Two-electron density-matrix bounds for 3-cyanocyclopropene (C₄H₃N) with C1–C2 at 1.4 Å, (8e, 8o)

The model geometry is Cs, with these bond lengths in Å: C1–C2 1.29; C1–C3, C2–C3 1.51; C3–C4 1.42; C4–N 1.15; C1–H1, C2–H2 1.06; C3–H3 1.09. Angles: C3–C4–N 180°, C4–C3–C1 119°, H3–C3–C1 120°, H1–C1–C3 143°. Dihedrals: C2–C3–C1–H1 180°, C4–C3–C1–C2 about −105°, H3–C3–C1–C2 about 106°. From there C1–C2 is set to 1.4 Å, with the other exactly given coordinates fixed. H is the Coulomb Hamiltonian of 8 electrons in the 8 natural orbitals of a ¹A′ CASSCF/6-31G solution, with 13 inner orbitals (10 a′, 3 a″) kept full. This finite model is defined by its integrals in double precision, and its lower bounds say nothing about the continuum.

Orbitals (Cs labels; main atomic weights):
1 (a′): σ(C1–C2); C1/C2 2p 81%, C1/C2 2s 17%
2 (a″): π(C4–N); N 2p 54%, C4 2p 44%
3 (a′): π(C4–N); N 2p 52%, C4 2p 46%
4 (a′): mixed; C1/C2 2p 96%
5 (a″): mixed; C1/C2 2p 99%
6 (a′): π*(C4–N); C4 2p 51%, N 2p 47%
7 (a″): π*(C4–N); C4 2p 51%, N 2p 45%
8 (a″): σ*(C1–C2); C1/C2 2p 58%, C1/C2 2s 35%

The determinant Φ with occupations |22220000⟩ lies at −207.4352 hartree. E is H's lowest singlet eigenvalue, in millihartree (mEh) from there, and −E will be called the correlation energy. How closely does each positivity condition bound E, and what does it forbid?

Energy bounds are rounded outwards (lower ones down, upper ones up). The gaps and percentages that follow come from the printed numbers, and are rounded down where marked ≥.

⟨H⟩ is linear in the one- and two-electron density matrices (the moments), so its minimum under conditions that every state obeys is a lower bound, here certified in interval arithmetic. The minimizing moments are called the optimum. With annihilators a, occupations n = a†a and their total N, ⟨B†B⟩ ≥ 0 for any linear combination B of monomials aa (D), a†a† (Q) or a†a (G). For aaa (T1) or a†aa (T2), the three-electron terms cancel in ⟨B†B + BB†⟩ ≥ 0. The moments are spin-invariant, and obey the sum rules ⟨X(N − 8)⟩ = ⟨XS_z⟩ = 0 for X = 1 or a†a. So the 8 electrons form 10 singlet and 18 triplet pairs, as do the 8 holes. The 580 distinct moments fill blocks of these sizes.
operators | A′ | A″
D, Q, spin 0 | 20 | 16
D, Q, spin 1 | 12 | 16
G, spin 0 | 32 | 32
G, spin 1 | 32 | 32
T1, spin 1/2 | 84 | 84
T1, spin 3/2 | 28 | 28
T2, spin 1/2 | 256 | 256
T2, spin 3/2 | 112 | 112

H couples Φ by V = 149 mEh to a function with occupations |22202000⟩ that lies Δ = 549 above it, so those two alone reach about Δ/2 − √(V² + Δ²/4) = −38. Full CI (900 ¹A′ functions) gives a state Ψ with the leading weights |22220000⟩ 0.874, |22202000⟩ 0.041, |21120110⟩ 0.021, |22020200⟩ 0.017, |20220020⟩ 0.017, |12211001⟩ 0.014 and occupations 1.970, 1.936, 1.935, 1.894, 0.106, 0.066, 0.064, 0.030. Ψ proves E ≤ −158.823 and is numerically exact, so a lower bound's gap to that is its own slack. Among cheaper upper bounds, CISD (83 functions) gives −145.0, CISDT (287 functions) gives −145.0 and CISDTQ (613 functions) gives −158.25.

In the ladder, Pauli caps each spin orbital at one electron. An eigenvalue is the least value of a condition's mean square over B with coefficients of norm 1, and the last column has those below −10⁻⁵ of the next two conditions, at each optimum.
conditions | E ≥ | gap | gap over −E | seconds | eigenvalues
D | −5092 | 4933.177 | 3106% | 0.2 | Q −3.0, G −12
D+Pauli | −4149 | 3990.177 | 2512% | 0.1 | Q −1.0, G −6.0
DQ | −2054 | 1895.177 | 1193% | 0.2 | G −3.0, T1 −0.50
DG | −167.27 | 8.447 | 5.3% | 0.4 | Q −0.039, T1 −0.037
DQG | −164.65 | 5.827 | 3.7% | 0.5 | T1 −0.010, T2 −0.015
DQG+T1 | −162.13 | 3.307 | 2.1% | 0.9 | T2 −0.011
DQG+T2 | −159.824 | 1.001 | 0.63% | 6.9 | –
DQG+T1+T2 | −159.823 | 1.000 | 0.63% | 7.1 | –

D alone lets orbital 1 [σ(C1–C2)] hold 3.99 electrons, and Pauli closes 19% of the D gap.

The D+Pauli optimum violates Q, for example on orbital 1 [σ(C1–C2)]. For B = a†₁↑a†₁↓, B†B = (1−n₁↑)(1−n₁↓) = 1 − n₁↑ − n₁↓ + n₁↑n₁↓ has the mean 0.008 in Ψ, but −0.996 in that optimum. In all, Q closes 53% of the D+Pauli gap. Imposing this inequality alone gives E ≥ −3503, or 31% of the gain from Q.

The DQ optimum violates G, for example on orbitals 3 [π(C4–N)], 5 [mixed], 6 [π*(C4–N)] and 8 [σ*(C1–C2)]. Take B₁ = a†₆↑a₅↓ and B₂ = a†₃↑a₈↓.
rounded mean of | Ψ | DQ
B₁†B₁ = n₅↓(1−n₆↑) = n₅↓ − n₅↓n₆↑ | 0.051 | −0.390
B₂†B₂ = (1−n₃↑)n₈↓ = n₈↓ − n₃↑n₈↓ | 0.001 | −0.396
B₁†B₂ = a†₅↓a₆↑a†₃↑a₈↓ = −a†₃↑a†₅↓a₈↓a₆↑ | 0.000 | 1.007
The last column's −0.396 for B₂ is already impossible, and the cross term makes it worse. For B = B₁ − B₂, ⟨B†B⟩ = −0.390 − 0.396 − 2×1.007 = −2.800, against 0.052 in Ψ. In all, G closes 99.7% of the DQ gap. Imposing this 2×2 block alone gives E ≥ −2050, or 0.2% of the gain from G. All of G on these 4 orbitals gives E ≥ −2047, or 0.4% of that gain.

The DG optimum violates Q, for example on orbitals 2, 3 [π(C4–N)] and 4, 5 [mixed]. Take B₁ = a†₂↑a†₃↓ and B₂ = a†₄↓a†₅↑.
rounded mean of | Ψ | DG
B₁†B₁ = (1−n₂↑)(1−n₃↓) = 1 − n₂↑ − n₃↓ + n₂↑n₃↓ | 0.010 | 0.016
B₂†B₂ = (1−n₄↓)(1−n₅↑) = 1 − n₄↓ − n₅↑ + n₄↓n₅↑ | 0.007 | 0.006
B₁†B₂ = a₃↓a₂↑a†₄↓a†₅↑ = a†₄↓a†₅↑a₃↓a₂↑ | 0.000 | −0.015
In the last column the cross term's size exceeds the Cauchy–Schwarz limit √(0.016×0.006) = 0.010. For B = B₁ + B₂, ⟨B†B⟩ = 0.016 + 0.006 − 2×0.015 = −0.008, against 0.017 in Ψ. In all, Q closes 31% of the DG gap. Imposing this 2×2 block alone gains next to nothing. All of Q on these 4 orbitals gains next to nothing.

The DQG optimum violates T1, for example on orbitals 2 [π(C4–N)], 4, 5 [mixed] and 6, 7 [π*(C4–N)]. Take B₁ = a₇↑a₅↑a₄↓ and B₂ = a₇↑a₆↓a₂↑ (braces are anticommutators).
rounded mean of | Ψ | DQG
{B₁†, B₁} = n₄↓n₅↑n₇↑ + (1−n₄↓)(1−n₅↑)(1−n₇↑) = 1 − n₄↓ − n₅↑ − n₇↑ + n₄↓n₅↑ + n₄↓n₇↑ + n₅↑n₇↑ | 0.0069 | 0.0036
{B₂†, B₂} = n₂↑n₆↓n₇↑ + (1−n₂↑)(1−n₆↓)(1−n₇↑) | 0.0020 | 0.0014
{B₁†, B₂} = [n₇↑ + (1−n₇↑)]a†₄↓a†₅↑a₆↓a₂↑ = a†₄↓a†₅↑a₆↓a₂↑ | 0.0002 | 0.0064
In the last column the cross term's size exceeds the Cauchy–Schwarz limit √(0.0036×0.0014) = 0.0022. For B = B₁ − B₂, ⟨B†B + BB†⟩ = 0.0036 + 0.0014 − 2×0.0064 = −0.0078, against 0.0085 in Ψ. In all, T1 closes 43% of the DQG gap. Imposing this 2×2 block alone gains next to nothing. All of T1 on these 5 orbitals gives E ≥ −164.56, or 3.6% of the gain from T1.

The DQG optimum violates T2, for example on orbitals 2 [π(C4–N)], 4, 5 [mixed] and 6 [π*(C4–N)]. Take B₁ = a†₄↓a₄↑a₂↑ and B₂ = a†₆↓a₅↑a₄↑.
rounded mean of | Ψ | DQG
{B₁†, B₁} = n₂↑n₄↑(1−n₄↓) + (1−n₂↑)(1−n₄↑)n₄↓ = n₄↓ + n₂↑n₄↑ − n₂↑n₄↓ − n₄↑n₄↓ | 0.0079 | 0.0052
{B₂†, B₂} = n₄↑n₅↑(1−n₆↓) + (1−n₄↑)(1−n₅↑)n₆↓ | 0.0019 | 0.0014
{B₁†, B₂} = −[n₄↑ + (1−n₄↑)]a†₂↑a†₆↓a₅↑a₄↓ = −a†₂↑a†₆↓a₅↑a₄↓ | −0.0002 | −0.0064
In the last column the cross term's size exceeds the Cauchy–Schwarz limit √(0.0052×0.0014) = 0.0027. For B = B₁ + B₂, ⟨B†B + BB†⟩ = 0.0052 + 0.0014 − 2×0.0064 = −0.0062, against 0.0094 in Ψ. In all, T2 closes 83% of the DQG gap. Imposing this 2×2 block alone gains next to nothing. All of T2 on these 4 orbitals gains next to nothing.

T2 closes 70% of the DQG+T1 gap. Its eigenvalue −0.011 at that optimum belongs to B = 0.40 n₅↑a₄↑ + 0.34 n₅↓a₄↑ − 0.31 n₆↑a₃↑ − 0.28 n₄↓a₄↑ − 0.23 a†₄↓a₅↓a₅↑ + …

The optima's moments, here and above, are uncertified. In this selection, n with no arrow counts both spins, and S is an orbital's spin.
rounded mean of | Ψ | DQG+T1+T2 | DQG+T1 | DQG | DQ
n₁ | 1.970 | 1.969 | 1.968 | 1.967 | 1.000
n₂ | 1.936 | 1.934 | 1.932 | 1.930 | 1.000
n₃ | 1.935 | 1.933 | 1.931 | 1.929 | 1.000
n₄ | 1.894 | 1.894 | 1.893 | 1.885 | 1.000
n₅ | 0.106 | 0.106 | 0.107 | 0.115 | 1.000
n₆ | 0.066 | 0.067 | 0.069 | 0.071 | 1.000
n₇ | 0.064 | 0.066 | 0.068 | 0.070 | 1.000
n₈ | 0.030 | 0.031 | 0.032 | 0.033 | 1.000
a†₅↑a†₅↓a₄↓a₄↑ | −0.204 | −0.204 | −0.204 | −0.212 | 0.000
a†₆↑a†₆↓a₃↓a₃↑ | −0.136 | −0.137 | −0.139 | −0.144 | 0.000
a†₇↑a†₇↓a₂↓a₂↑ | −0.135 | −0.136 | −0.138 | −0.142 | 0.000
S₂·S₇ | −0.015 | −0.015 | −0.017 | −0.016 | 0.000
S₃·S₆ | −0.015 | −0.015 | −0.017 | −0.016 | 0.000

So −159.823 ≤ E ≤ −158.823. CISD provably holds at least 145.0/164.65 ≥ 88.0% of the correlation energy by DQG, and 145.0/159.823 ≥ 90.7% by DQG+T1+T2.